Four spins coupled to two boson modes

X and Z are Pauli matrices, a string is a product of them, and a₁ and a₂ annihilate bosons. Enclose the lowest eigenvalue E₀ of
  (a) H = −Z₁Z₂ − 2X₁ − X₂ − X₃ − X₄ + a₁†a₁ + (a₁ + a₁†)(Z₁ + Z₂) + a₂†a₂ + (a₂ + a₂†)(Z₁ + Z₂ + Z₃ − Z₄)
  (b) H = Z₁Z₂ − 3X₁ − 4X₂ − 4X₃ − X₄ + 2a₁†a₁ + (a₁ + a₁†)(Z₁ + Z₂) + a₂†a₂ + (a₂ + a₂†)(Z₁ + Z₂ − Z₃ + 2Z₄)
  (c) H = Z₁Z₂ − X₁ − 3X₂ − X₃ − X₄ + a₁†a₁ + (a₁ + a₁†)(Z₁ + Z₂) + 2a₂†a₂ + (a₂ + a₂†)(Z₁ + Z₂ + Z₃ + 2Z₄)
  (d) H = Z₁Z₂ − 4X₁ − 2X₂ − X₃ − 3X₄ + 4a₁†a₁ + (a₁ + a₁†)(Z₁ + Z₂) + 2a₂†a₂ + (a₂ + a₂†)(Z₁ + 2Z₂ + Z₃ + 2Z₄)

Bounds are rounded outwards (lower ones down, upper ones up). Percentages come from the rounded numbers as printed.

(a) A mode of frequency ω that couples to a spin operator Q has ωa†a + (a + a†)Q = ω(a + Q/ω)†(a + Q/ω) − Q²/ω. The first term is nonnegative, and is dropped. Here Q²/ω is
  (Z₁ + Z₂)²/1 = 2 + 2Z₁Z₂, for a₁
  (Z₁ + Z₂ + Z₃ − Z₄)²/1 = 4 + 2Z₁Z₂ + 2Z₁Z₃ − 2Z₁Z₄ + 2Z₂Z₃ − 2Z₂Z₄ − 2Z₃Z₄, for a₂
so H ≥ −6 + K, with K = −5Z₁Z₂ − 2X₁ − X₂ − X₃ − X₄ − 2Z₁Z₃ + 2Z₁Z₄ − 2Z₂Z₃ + 2Z₂Z₄ + 2Z₃Z₄. On any set of mutually anticommuting strings P, Σ⟨P⟩² ≤ 1, because the operator Σ⟨P⟩P has the mean Σ⟨P⟩² and squares to that same number. These inequalities can be added with weights. The weighted sets
  5 × {Z₁Z₂, X₁}
  1 × {X₁, Z₁Z₃}
  1 × {X₃, Z₁Z₃}
  2 × {X₂, Z₂Z₃}
  2 × {X₄, Z₁Z₄}
  1 × {X₂, Z₂Z₄}
  1 × {X₄, Z₂Z₄}
  2 × {X₃, Z₃Z₄}
add up to 5⟨Z₁Z₂⟩² + 6⟨X₁⟩² + 3⟨X₂⟩² + 3⟨X₃⟩² + 3⟨X₄⟩² + 2⟨Z₁Z₃⟩² + 2⟨Z₁Z₄⟩² + 2⟨Z₂Z₃⟩² + 2⟨Z₂Z₄⟩² + 2⟨Z₃Z₄⟩² ≤ 15. By Cauchy–Schwarz, with each squared coupling divided by its coefficient in that sum,
  ⟨K⟩² ≤ 15·(25/5 + 4/6 + 1/3 + 1/3 + 1/3 + 4/2 + 4/2 + 4/2 + 4/2 + 4/2) = 250,
so E₀ ≥ −6 − 5√10 ≥ −21.8114.

For an upper bound, give the spins (⟨Z⟩, ⟨X⟩) = (0.96, 0.28), (1, 0), (1, 0), (−1, 0), so that ⟨Q⟩ is 1.96 for a₁ and 3.96 for a₂. A coherent state with a = −⟨Q⟩/ω adds −⟨Q⟩²/ω, and ⟨H⟩ = −0.96 − 2·0.28 − 3.8416 − 15.6816 = −21.0432.

Hence −21.8114 ≤ E₀ ≤ −21.0432, a gap of 3.7% of the trial energy's depth below the mean over all spin states with no bosons (at 0).

(b) Here Q²/ω is
  (Z₁ + Z₂)²/2 = 1 + Z₁Z₂, for a₁
  (Z₁ + Z₂ − Z₃ + 2Z₄)²/1 = 7 + 2Z₁Z₂ − 2Z₁Z₃ + 4Z₁Z₄ − 2Z₂Z₃ + 4Z₂Z₄ − 4Z₃Z₄, for a₂
so H ≥ −8 + K, with K = −2Z₁Z₂ − 3X₁ − 4X₂ − 4X₃ − X₄ + 2Z₁Z₃ − 4Z₁Z₄ + 2Z₂Z₃ − 4Z₂Z₄ + 4Z₃Z₄. The weighted sets
  1 × {Z₁Z₂, X₁}
  1 × {X₃, Z₁Z₃}
  1 × {X₂, Z₂Z₃}
  1 × {X₁, Z₁Z₄}
  1 × {X₄, Z₁Z₄}
  2 × {X₂, Z₂Z₄}
  2 × {X₃, Z₃Z₄}
add up to ⟨Z₁Z₂⟩² + 2⟨X₁⟩² + 3⟨X₂⟩² + 3⟨X₃⟩² + ⟨X₄⟩² + ⟨Z₁Z₃⟩² + 2⟨Z₁Z₄⟩² + ⟨Z₂Z₃⟩² + 2⟨Z₂Z₄⟩² + 2⟨Z₃Z₄⟩² ≤ 9. By Cauchy–Schwarz,
  ⟨K⟩² ≤ 9·(4 + 9/2 + 16/3 + 16/3 + 1 + 4 + 16/2 + 4 + 16/2 + 16/2) = 939/2,
so E₀ ≥ −8 − √1878/2 ≥ −29.6680.

For an upper bound, give the spins (⟨Z⟩, ⟨X⟩) = (−0.96, 0.28), (−0.96, 0.28), (0.96, 0.28), (−1, 0), so that ⟨Q⟩ is −1.92 for a₁ and −4.88 for a₂. Then ⟨H⟩ = (−0.96)·(−0.96) − 3·0.28 − 4·0.28 − 4·0.28 − 0.5·3.6864 − 23.8144 = −27.816.

Hence −29.6680 ≤ E₀ ≤ −27.816, a gap of 6.7% of the trial energy's depth below the mean over all spin states with no bosons (at 0).

(c) Here Q²/ω is
  (Z₁ + Z₂)²/1 = 2 + 2Z₁Z₂, for a₁
  (Z₁ + Z₂ + Z₃ + 2Z₄)²/2 = 7/2 + Z₁Z₂ + Z₁Z₃ + 2Z₁Z₄ + Z₂Z₃ + 2Z₂Z₄ + 2Z₃Z₄, for a₂
so H ≥ −11/2 + K, with K = −2Z₁Z₂ − X₁ − 3X₂ − X₃ − X₄ − Z₁Z₃ − 2Z₁Z₄ − Z₂Z₃ − 2Z₂Z₄ − 2Z₃Z₄. The weighted sets
  6 × {Z₁Z₂, X₂}
  3 × {X₁, Z₁Z₃}
  3 × {X₂, Z₂Z₃}
  2 × {X₁, Z₁Z₄}
  4 × {X₄, Z₁Z₄}
  6 × {X₂, Z₂Z₄}
  5 × {X₃, Z₃Z₄}
  1 × {X₄, Z₃Z₄}
add up to 6⟨Z₁Z₂⟩² + 5⟨X₁⟩² + 15⟨X₂⟩² + 5⟨X₃⟩² + 5⟨X₄⟩² + 3⟨Z₁Z₃⟩² + 6⟨Z₁Z₄⟩² + 3⟨Z₂Z₃⟩² + 6⟨Z₂Z₄⟩² + 6⟨Z₃Z₄⟩² ≤ 30. By Cauchy–Schwarz,
  ⟨K⟩² ≤ 30·(4/6 + 1/5 + 9/15 + 1/5 + 1/5 + 1/3 + 4/6 + 1/3 + 4/6 + 4/6) = 136,
so E₀ ≥ −11/2 − 2√34 ≥ −17.1620.

For an upper bound, give the spins (⟨Z⟩, ⟨X⟩) = (−1, 0), (−0.96, 0.28), (−0.96, 0.28), (−1, 0), so that ⟨Q⟩ is −1.96 for a₁ and −4.92 for a₂. Then ⟨H⟩ = (−1)·(−0.96) − 3·0.28 − 0.28 − 3.8416 − 0.5·24.2064 = −16.1048.

Hence −17.1620 ≤ E₀ ≤ −16.1048, a gap of 6.6% of the trial energy's depth below the mean over all spin states with no bosons (at 0).

(d) Here Q²/ω is
  (Z₁ + Z₂)²/4 = 1/2 + (1/2)Z₁Z₂, for a₁
  (Z₁ + 2Z₂ + Z₃ + 2Z₄)²/2 = 5 + 2Z₁Z₂ + Z₁Z₃ + 2Z₁Z₄ + 2Z₂Z₃ + 4Z₂Z₄ + 2Z₃Z₄, for a₂
so H ≥ −11/2 + K, with K = −(3/2)Z₁Z₂ − 4X₁ − 2X₂ − X₃ − 3X₄ − Z₁Z₃ − 2Z₁Z₄ − 2Z₂Z₃ − 4Z₂Z₄ − 2Z₃Z₄. The weighted sets
  3 × {Z₁Z₂, X₁}
  2 × {X₁, Z₁Z₃}
  4 × {X₂, Z₂Z₃}
  4 × {X₁, Z₁Z₄}
  1 × {X₂, Z₂Z₄}
  7 × {X₄, Z₂Z₄}
  3 × {X₃, Z₃Z₄}
  1 × {X₄, Z₃Z₄}
add up to 3⟨Z₁Z₂⟩² + 9⟨X₁⟩² + 5⟨X₂⟩² + 3⟨X₃⟩² + 8⟨X₄⟩² + 2⟨Z₁Z₃⟩² + 4⟨Z₁Z₄⟩² + 4⟨Z₂Z₃⟩² + 8⟨Z₂Z₄⟩² + 4⟨Z₃Z₄⟩² ≤ 25. By Cauchy–Schwarz,
  ⟨K⟩² ≤ 25·((9/4)/3 + 16/9 + 4/5 + 1/3 + 9/8 + 1/2 + 4/4 + 4/4 + 16/8 + 4/4) = 18515/72,
so E₀ ≥ −11/2 − 23√70/12 ≥ −21.5360.

For an upper bound, give the spins (⟨Z⟩, ⟨X⟩) = (0.8, 0.6), (0.96, 0.28), (0.96, 0.28), (0.96, 0.28), so that ⟨Q⟩ is 1.76 for a₁ and 5.6 for a₂. Then ⟨H⟩ = 0.8·0.96 − 4·0.6 − 2·0.28 − 0.28 − 3·0.28 − 0.25·3.0976 − 0.5·31.36 = −19.7664.

Hence −21.5360 ≤ E₀ ≤ −19.7664, a gap of 9.0% of the trial energy's depth below the mean over all spin states with no bosons (at 0).